Two-electron density-matrix bounds for doublet CuC, (13e, 9o)

The bond length is set to 1.80 Å. H is the Coulomb Hamiltonian of 13 electrons in the 9 natural orbitals of a ²B₁ CASSCF/cc-pVDZ solution, with 11 inner orbitals (7 a₁, 2 b₁, 2 b₂) kept full. This finite model is defined by its integrals in double precision, and its lower bounds say nothing about the continuum.

Orbitals (C2v labels; main atomic weights):
1 (a₂): Cu 3dδ
2 (a₁): C 2sσ
3 (b₁): Cu 3dπ
4 (a₁): σ on Cu; Cu 3d 69%, Cu 4s 25%
5 (a₁): σ; C 2p 56%, Cu 3d 19%
6 (b₂): Cu 3dπ
7 (b₁): C 2pπ
8 (a₁): σ*; Cu 4s 48%, C 2p 37%
9 (b₂): π*; C 2p 79%, Cu 3d 11%, non-valence 10%

The determinant Φ with occupations |222222100⟩ and unpaired spins up lies at −1676.5687 hartree. E is H's lowest doublet eigenvalue, in millihartree (mEh) from there, and −E will be called the correlation energy. How closely does each positivity condition bound E, and what does it forbid?

Energy bounds are rounded outwards (lower ones down, upper ones up). The gaps and percentages that follow come from the printed numbers, and are rounded down where marked ≥.

⟨H⟩ is linear in the one- and two-electron density matrices (the moments), so its minimum under conditions that every state obeys is a lower bound, here certified in interval arithmetic. The minimizing moments are called the optimum. With annihilators a, occupations n = a†a and their total N, ⟨B†B⟩ ≥ 0 for any linear combination B of monomials aa (D), a†a† (Q) or a†a (G). For aaa (T1) or a†aa (T2), the three-electron terms cancel in ⟨B†B + BB†⟩ ≥ 0. With S_z = S = 1/2, the sum rules are ⟨X(N↑ − 7)⟩ = ⟨X(N↓ − 6)⟩ = ⟨XS₊⟩ = 0 for X = 1 or a†a. They fix 21 ↑↑, 42 ↑↓ and 15 ↓↓ electron pairs, and 1, 6 and 3 hole pairs. The 1,279 distinct moments fill blocks of these sizes.
operators | A₁ | A₂ | B₁ | B₂
D, Q, ΔS_z = 0 | 25 | 16 | 20 | 20
D, Q, ΔS_z = ±1 | 8 | 8 | 10 | 10
G, ΔS_z = 0 | 50 | 32 | 40 | 40
G, ΔS_z = ±1 | 25 | 16 | 20 | 20
T1, ΔS_z = ±1/2 | 80 | 80 | 82 | 82
T1, ΔS_z = ±3/2 | 16 | 24 | 22 | 22
T2, ΔS_z = ±1/2 | 276 | 249 | 264 | 264
T2, ΔS_z = ±3/2 | 80 | 80 | 82 | 82

H couples Φ by V = 196 mEh to a function with occupations |222211111⟩ that lies Δ = 833 above it, so those two alone reach about Δ/2 − √(V² + Δ²/4) = −44. Full CI (470 ²B₁ functions) gives a state Ψ with the leading weights |222222100⟩ 0.833, |222211111⟩ 0.028, |222202120⟩ 0.023, |222220102⟩ 0.022, |222121111⟩ 0.017, |222022120⟩ 0.011 and occupations 2.000, 1.987, 1.976, 1.940, 1.889, 1.862, 1.023, 0.172, 0.150. Ψ proves E ≤ −133.936 and is numerically exact, so a lower bound's gap to that is its own slack. Among cheaper upper bounds, CISD (74 functions) gives −104, CISDT (244 functions) gives −128.3 and CISDTQ (419 functions) gives −133.51, with excitations counted by orbital occupations.

In the ladder, Pauli caps each spin orbital at one electron. An eigenvalue is the least value of a condition's mean square over B with coefficients of norm 1, and the last column has those below −10⁻⁵ of the next two conditions, at each optimum.
conditions | E ≥ | gap | gap over −E | seconds | eigenvalues
D | −18713 | 18579.064 | 13872% | 1 | Q −5.5, G −36
D+Pauli | −15771 | 15637.064 | 11675% | 0.9 | Q −1.0, G −11
DQ | −795 | 661.064 | 494% | 0.8 | G −1.3, T1 −0.47
DG | −214.0 | 80.064 | 60% | 1.1 | Q −0.22, T1 −0.12
DQG | −145.30 | 11.364 | 8.5% | 1.4 | T1 −0.015, T2 −0.025
DQG+T1 | −143.43 | 9.494 | 7.1% | 2.5 | T2 −0.015
DQG+T2 | −134.634 | 0.698 | 0.52% | 17 | –
DQG+T1+T2 | −134.634 | 0.698 | 0.52% | 19 | –

D alone lets orbital 6 [Cu 3dπ] hold 5.34 electrons, and Pauli closes 16% of the D gap.

The D+Pauli optimum violates Q, for example on orbitals 2 [C 2sσ] and 7 [C 2pπ]. For B = a†₂↑a†₇↑, B†B = (1−n₂↑)(1−n₇↑) = 1 − n₂↑ − n₇↑ + n₂↑n₇↑ has the rounded mean 0.000 in Ψ, but −0.974 in that optimum. In all, Q closes 96% of the D+Pauli gap. Imposing this inequality alone gives E ≥ −15653, or 0.8% of the gain from Q. All of Q on these 2 orbitals gives E ≥ −15127, or 4.3% of that gain.

The DQ optimum violates G, for example on orbitals 6 [Cu 3dπ], 7 [C 2pπ] and 9 [π*]. Take B₁ = a†₇↑a₉↓ and B₂ = a†₇↑a₆↓.
rounded mean of | Ψ | DQ
B₁†B₁ = (1−n₇↑)n₉↓ = n₉↓ − n₇↑n₉↓ | 0.001 | 0.205
B₂†B₂ = n₆↓(1−n₇↑) = n₆↓ − n₆↓n₇↑ | 0.005 | 0.079
B₁†B₂ = (1 − n₇↑)a†₉↓a₆↓ | 0.001 | 0.312
In the last column the cross term's size exceeds the Cauchy–Schwarz limit √(0.205×0.079) = 0.127. For B = B₁ − B₂, ⟨B†B⟩ = 0.205 + 0.079 − 2×0.312 = −0.340, against 0.004 in Ψ. In all, G closes 98% of the DQ gap. Imposing this 2×2 block alone gains next to nothing. All of G on these 3 orbitals gives E ≥ −790, or 0.8% of the gain from G.

The DG optimum violates Q, for example on orbital 1 [Cu 3dδ]. For B = a†₁↑a†₁↓, B†B = (1−n₁↑)(1−n₁↓) = 1 − n₁↑ − n₁↓ + n₁↑n₁↓ has the rounded mean 0.000 in Ψ, but −0.055 in that optimum. In all, Q closes 86% of the DG gap. Imposing this inequality alone gives E ≥ −210.3, or 5.4% of the gain from Q.

The DQG optimum violates T1, for example on orbitals 6 [Cu 3dπ], 7 [C 2pπ] and 9 [π*]. For B = a₉↓a₇↓a₆↓ (braces are anticommutators), {B†, B} = n₆↓n₇↓n₉↓ + (1−n₆↓)(1−n₇↓)(1−n₉↓) = 1 − n₆↓ − n₇↓ − n₉↓ + n₆↓n₇↓ + n₆↓n₉↓ + n₇↓n₉↓ has the mean 0.001 in Ψ, but −0.002 in that optimum. In all, T1 closes 16% of the DQG gap. Imposing this inequality alone gives E ≥ −145.28, or 1.1% of the gain from T1. All of T1 on these 3 orbitals gives E ≥ −145.28, or 1.1% of that gain.

The DQG optimum violates T2, for example on orbitals 6 [Cu 3dπ], 7 [C 2pπ] and 9 [π*]. Take B₁ = a†₇↑a₉↓a₇↓ and B₂ = a†₉↑a₉↓a₆↓.
rounded mean of | Ψ | DQG
{B₁†, B₁} = (1−n₇↑)n₇↓n₉↓ + n₇↑(1−n₇↓)(1−n₉↓) = n₇↑ − n₇↑n₇↓ − n₇↑n₉↓ + n₇↓n₉↓ | 0.909 | 0.891
{B₂†, B₂} = n₆↓(1−n₉↑)n₉↓ + (1−n₆↓)n₉↑(1−n₉↓) | 0.005 | 0.002
{B₁†, B₂} = −[n₉↓ + (1−n₉↓)]a†₇↓a†₉↑a₇↑a₆↓ = −a†₇↓a†₉↑a₇↑a₆↓ | 0.054 | 0.075
In the last column the cross term's size exceeds the Cauchy–Schwarz limit √(0.891×0.002) = 0.042. For B = B₁ − 8B₂, ⟨B†B + BB†⟩ = 0.891 + 64×0.002 − 16×0.075 = −0.181, against 0.365 in Ψ. In all, T2 closes 94% of the DQG gap. Imposing this 2×2 block alone gives E ≥ −145.25, or 0.5% of the gain from T2. All of T2 on these 3 orbitals gives E ≥ −145.18, or 1.1% of that gain.

T2 closes 93% of the DQG+T1 gap. Its eigenvalue −0.015 at that optimum belongs to B = 0.37 n₅↓a₈↓ − 0.32 a†₄↓a₈↓a₅↓ − 0.27 n₈↑a₈↓ − 0.24 n₄↓a₈↓ − 0.24 a†₈↑a₈↓a₅↑ + …

The optima's moments, here and above, are uncertified. In this selection, n with no arrow counts both spins, and S is an orbital's spin.
rounded mean of | Ψ | DQG+T1+T2 | DQG+T1 | DQG | DQ
n₁ | 2.000 | 2.000 | 1.998 | 1.999 | 1.872
n₂ | 1.987 | 1.987 | 1.977 | 1.977 | 1.860
n₃ | 1.976 | 1.976 | 1.970 | 1.971 | 1.630
n₄ | 1.940 | 1.939 | 1.927 | 1.925 | 1.647
n₅ | 1.889 | 1.886 | 1.868 | 1.863 | 1.402
n₆ | 1.862 | 1.861 | 1.858 | 1.852 | 1.311
n₇ | 1.023 | 1.024 | 1.030 | 1.039 | 0.999
n₈ | 0.172 | 0.175 | 0.194 | 0.190 | 1.080
n₉ | 0.150 | 0.153 | 0.179 | 0.184 | 1.201
a†₈↑a†₈↓a₅↓a₅↑ | −0.149 | −0.150 | −0.160 | −0.164 | −0.285
a†₉↑a†₉↓a₆↓a₆↑ | −0.138 | −0.139 | −0.145 | −0.148 | −0.072
a†₈↑a†₈↓a₄↓a₄↑ | −0.095 | −0.094 | −0.105 | −0.104 | 0.019
S₆·S₉ | −0.045 | −0.045 | −0.041 | −0.042 | −0.006
S₅·S₈ | −0.027 | −0.027 | −0.031 | −0.031 | −0.014

So −134.634 ≤ E ≤ −133.936. CISD provably holds at least 104/145.30 ≥ 71.5% of the correlation energy by DQG, and 104/134.634 ≥ 77.2% by DQG+T1+T2.